A characteristic polynomial for Rydberg atoms with blockade on a wheel with five spokes

The bonds ⟨ij⟩ are 1–2, 1–5, 1–6, 2–3, 2–6, 3–4, 3–6, 4–5, 4–6, 5–6. Each atom is 0 or 1 (excited, at energy δ), and bonded atoms are never both excited. Each allowed flip has amplitude −g. Enclose the lowest eigenvalue E₀ for
  (a) g = 3; δ = −1
  (b) g = 1; δ = −6
  (c) g = 3; δ = 4
  (d) g = 1; δ = −4

Bounds are rounded outwards (lower ones down, upper ones up). Percentages come from the rounded numbers as printed.

(a) No off-diagonal element is positive, so by Perron–Frobenius some ground state is nonnegative and has every symmetry. Up to the site permutations (1 2 3 4 5) and (1 2)(3 5), the amplitudes (with their weights) are ψ₁ on 000000 (1), ψ₂ on 100000 (5), ψ₃ on 000001 (1), ψ₄ on 101000 (5). The weight w counts the configurations that share an amplitude. H is symmetric for the squared norm Σ wψ², and ⟨H⟩ = Σ wψ(Hψ)/Σ wψ². On the amplitudes, H acts as
  (Hψ)₁ = −15ψ₂ − 3ψ₃
  (Hψ)₂ = −3ψ₁ − ψ₂ − 6ψ₄
  (Hψ)₃ = −3ψ₁ − ψ₃
  (Hψ)₄ = −6ψ₂ − 2ψ₄
The sums of the principal minors, size by size, are −1 − 1 − 2 = −4; −45 − 9 + 1 − 34 + 2 = −85; 54 + 90 + 18 + 34 = 196; 216. So q(x) = det(x − H) = x⁴ + 4x³ − 85x² − 196x + 216.

Expand about a whole number just below the spectrum: q(−11 + u) = u⁴ − 40u³ + 509u² − 2198u + 1404. The roots u are real because H is Hermitian, and positive because the signs alternate. With cₖ the coefficient of uᵏ, Σ 1/u = −c₁/c₀ and Σ 1/u² = (c₁² − 2c₀c₂)/c₀², and each sum exceeds the term of the lowest root. Σ 1/u = 1099/702 gives E₀ ≥ −10.3613 (Newton's step), and Σ 1/u² = (2198² − 2·1404·509)/1404² gives E₀ ≥ −11 + 1404/√3401932 ≥ −10.2388. The quotient of the sums is a weighted mean of the roots, so E₀ ≤ −11 + 2198·1404/3401932 ≤ −10.0928. The trial state ψ = (11, 7, 4, 5) has Hψ = (−117, −70, −37, −52) and ⟨H⟩ = (−1287 − 2450 − 148 − 1300)/(121 + 245 + 16 + 125) = −5185/507 ≤ −10.2268.

Hence −10.2388 ≤ E₀ ≤ −10.2268, a gap of 0.15% of the trial energy's depth below the best unsymmetrized configuration (at −2). Numerically (uncertified) E₀ ≈ −10.2331, so the upper bound has 53% of the slack.

(b) Now
  (Hψ)₁ = −5ψ₂ − ψ₃
  (Hψ)₂ = −ψ₁ − 6ψ₂ − 2ψ₄
  (Hψ)₃ = −ψ₁ − 6ψ₃
  (Hψ)₄ = −2ψ₂ − 12ψ₄
The minors add to −6 − 6 − 12 = −24; −5 − 1 + 36 + 68 + 72 = 170; 36 + 60 + 12 − 408 = −300; −428. So q(x) = x⁴ + 24x³ + 170x² + 300x − 428.

Now q(−13 + u) = u⁴ − 28u³ + 248u² − 740u + 235. Σ 1/u = 148/47 gives E₀ ≥ −12.6825, and Σ 1/u² = (740² − 2·235·248)/235² gives E₀ ≥ −13 + 235/√431040 ≥ −12.6421. Their quotient gives E₀ ≤ −13 + 740·235/431040 ≤ −12.5965. The trial state ψ = (1, 3, 0, 9) has Hψ = (−15, −37, −1, −114) and ⟨H⟩ = (−15 − 555 − 5130)/(1 + 45 + 405) = −5700/451 ≤ −12.6385.

Hence −12.6421 ≤ E₀ ≤ −12.6385, a gap of 0.56% of the trial energy's depth below the best unsymmetrized configuration (at −12). Numerically E₀ ≈ −12.64096, so the upper bound has 68% of the slack.

(c) Now
  (Hψ)₁ = −15ψ₂ − 3ψ₃
  (Hψ)₂ = −3ψ₁ + 4ψ₂ − 6ψ₄
  (Hψ)₃ = −3ψ₁ + 4ψ₃
  (Hψ)₄ = −6ψ₂ + 8ψ₄
The minors add to 4 + 4 + 8 = 16; −45 − 9 + 16 − 4 + 32 = −10; −216 − 360 − 72 − 16 = −664; −1404. So q(x) = x⁴ − 16x³ − 10x² + 664x − 1404.

Now q(−7 + u) = u⁴ − 44u³ + 620u² − 2920u + 1347. Σ 1/u = 2920/1347 gives E₀ ≥ −6.5387, and Σ 1/u² = (2920² − 2·1347·620)/1347² gives E₀ ≥ −7 + 1347/√6856120 ≥ −6.4856. Their quotient gives E₀ ≤ −7 + 2920·1347/6856120 ≤ −6.4263. The trial state ψ = (8, 3, 2, 1) has Hψ = (−51, −18, −16, −10) and ⟨H⟩ = (−408 − 270 − 32 − 50)/(64 + 45 + 4 + 5) = −380/59 ≤ −6.4406.

Hence −6.4856 ≤ E₀ ≤ −6.4406, a gap of 0.70% of the trial energy's depth below the best unsymmetrized configuration (at 0). Numerically E₀ ≈ −6.4843, so the upper bound has 97% of the slack.

(d) Now
  (Hψ)₁ = −5ψ₂ − ψ₃
  (Hψ)₂ = −ψ₁ − 4ψ₂ − 2ψ₄
  (Hψ)₃ = −ψ₁ − 4ψ₃
  (Hψ)₄ = −2ψ₂ − 8ψ₄
The minors add to −4 − 4 − 8 = −16; −5 − 1 + 16 + 28 + 32 = 70; 24 + 40 + 8 − 112 = −40; −188. So q(x) = x⁴ + 16x³ + 70x² + 40x − 188.

Now q(−9 + u) = u⁴ − 20u³ + 124u² − 248u + 19. Σ 1/u = 248/19 gives E₀ ≥ −8.9234, and Σ 1/u² = (248² − 2·19·124)/19² gives E₀ ≥ −9 + 19/√56792 ≥ −8.9203. Their quotient gives E₀ ≤ −9 + 248·19/56792 ≤ −8.9170. The trial state ψ = (3, 5, 1, 11) has Hψ = (−26, −45, −7, −98) and ⟨H⟩ = (−78 − 1125 − 7 − 5390)/(9 + 125 + 1 + 605) = −330/37 ≤ −8.9189.

Hence −8.9203 ≤ E₀ ≤ −8.9189, a gap of 0.15% of the trial energy's depth below the best unsymmetrized configuration (at −8). Numerically E₀ ≈ −8.92025, so the upper bound has 96% of the slack.